Frustrating spins 1 on a 9-site fragment of the face-centred cubic lattice

All 9 sites have spin s = 1. H = Σ J Sᵢ·Sⱼ over 16 bonds:
J = 1 on 1–4, 1–5, 1–7, 2–3, 2–5, 2–6, 3–9, 4–8, 5–8, 5–9, 6–9, 7–8
J = x on 3–5, 3–6, 4–7, 5–7
As x rises from 0, bound the first point x* at which the ground state's total spin changes.

Bounds are rounded outwards (lower ones down, upper ones up), and the intercepts and slopes of the states' lines are rounded up. Percentages come from the printed bounds.

Write H = A + xB. For x ≤ 0, Lieb–Mattis applies to the sublattices {1,2,8,9} and {3…7}, of spins 4×1 = 4 and 5×1 = 5, so S = 1. Let E be the lowest energy with S = 1, and F that of the other 9 sectors. Certified diagonalization (0.5 s) gives, at x = 0:
S | multiplets | energy ≥ | slope ⟨B⟩ ≤
0 | 232 | −14.694 | 3.186
1 | 603 | −15.571 | 3.825
2 | 750 | −14.265 | 3.825
3 | 672 | −12.393 | 3.785
4 | 468 | −9.944 | 3.717
The 5 sectors left out have energy ≥ −6.920.

Split B into solvable pieces, with S(…) summing spins:
  S₃·S(5,6) ≥ −1×(2 + 1) = −3; likewise S₇·S(4,5)
So B ≥ −2×3 = −6. By Weyl, F ≥ −14.694 − 6x while E's state at x = 0 gives E ≤ −15.57 + 3.825x, so x* ≥ 0.876/9.825 ≥ 0.0891.

E and F are concave, so they lie above their chords and below their states' lines ⟨A⟩ + x⟨B⟩. The spin holds while one of E's lines is under F's chords, and has changed once one of F's lines is under E's chords. A coarse scan first finds the spin changed at x = 2, so start there.
x = 2: E ≥ −15.558 with line −6.656 − 4.45x, and F ≥ −16.197 (S = 3) with line −4.927 − 5.634x.
  −15.57 + 3.825x minus F's chord is −0.876 at 0 and 8.277 at 2, so x* ≥ 2×0.876/9.153 ≥ 0.19.
  −4.927 − 5.634x minus E's chord is 10.644 at 0 and −0.637 at 2, so x* ≤ 2×10.644/11.281 ≤ 1.89.
x = 1: E ≥ −12.69 with line −10.907 − 1.781x, and F ≥ −12.572 (S = 0) with line −13.026 + 0.455x.
  −15.57 + 3.825x minus F's chord is −0.876 at 0 and 0.827 at 1, so x* ≥ 1×0.876/1.703 ≥ 0.51.
  −4.927 − 5.634x minus E's chord is 2.129 at 1 and −0.637 at 2, so x* ≤ 1 + 1×2.129/2.766 ≤ 1.77.
x = 0.8: E ≥ −12.595 with line −15.028 + 3.042x, and F ≥ −12.744 (S = 0) with line −13.708 + 1.207x.
  −15.57 + 3.825x minus F's chord is −0.876 at 0 and 0.234 at 0.8, so x* ≥ 0.8×0.876/1.11 ≥ 0.63.
  −13.708 + 1.207x minus E's chord is 1.863 at 0 and −0.1474 at 0.8, so x* ≤ 0.8×1.863/2.0104 ≤ 0.75.
x = 0.7: E ≥ −12.94 with line −15.465 + 3.609x, and F ≥ −12.881 (S = 0) with line −13.949 + 1.528x.
  [0, 0.7] is safe: at worst, at 0.7, −12.938 < −12.881.
  −15.465 + 3.609x minus F's chord is −0.0577 at 0.7 and 0.1662 at 0.8, so x* ≥ 0.7 + 0.1×0.0577/0.2239 ≥ 0.7257.
  −13.949 + 1.528x minus E's chord is 0.0606 at 0.7 and −0.1316 at 0.8, so x* ≤ 0.7 + 0.1×0.0606/0.1922 ≤ 0.7316.
x = 0.735: E ≥ −12.8146 with line −15.419 + 3.5436x, and F ≥ −12.829 (S = 0) with line −13.8665 + 1.4118x.
  −15.419 + 3.5436x minus F's chord is −0.05748 at 0.7 and 0.014546 at 0.735, so x* ≥ 0.7 + 0.035×0.05748/0.072026 ≥ 0.7279.
  −13.8665 + 1.4118x minus E's chord is 0.06176 at 0.7 and −0.014227 at 0.735, so x* ≤ 0.7 + 0.035×0.06176/0.075987 ≤ 0.7285.

So 0.7279 ≤ x* ≤ 0.7285. The width is 0.082% of the lower end, and Weyl's bound reached 12% of that end. To first order in x, S = 0 would cross at (−14.694 + 15.571)/(3.825 − 3.186) ≈ 1.37. Classical spins start to cant near 0.667. Further diagonalization finds a ground state with S = 0 at x = 0.73; S = 1 at x = 1 and 1.5; S = 3 at x = 2, 3, 5 and 10.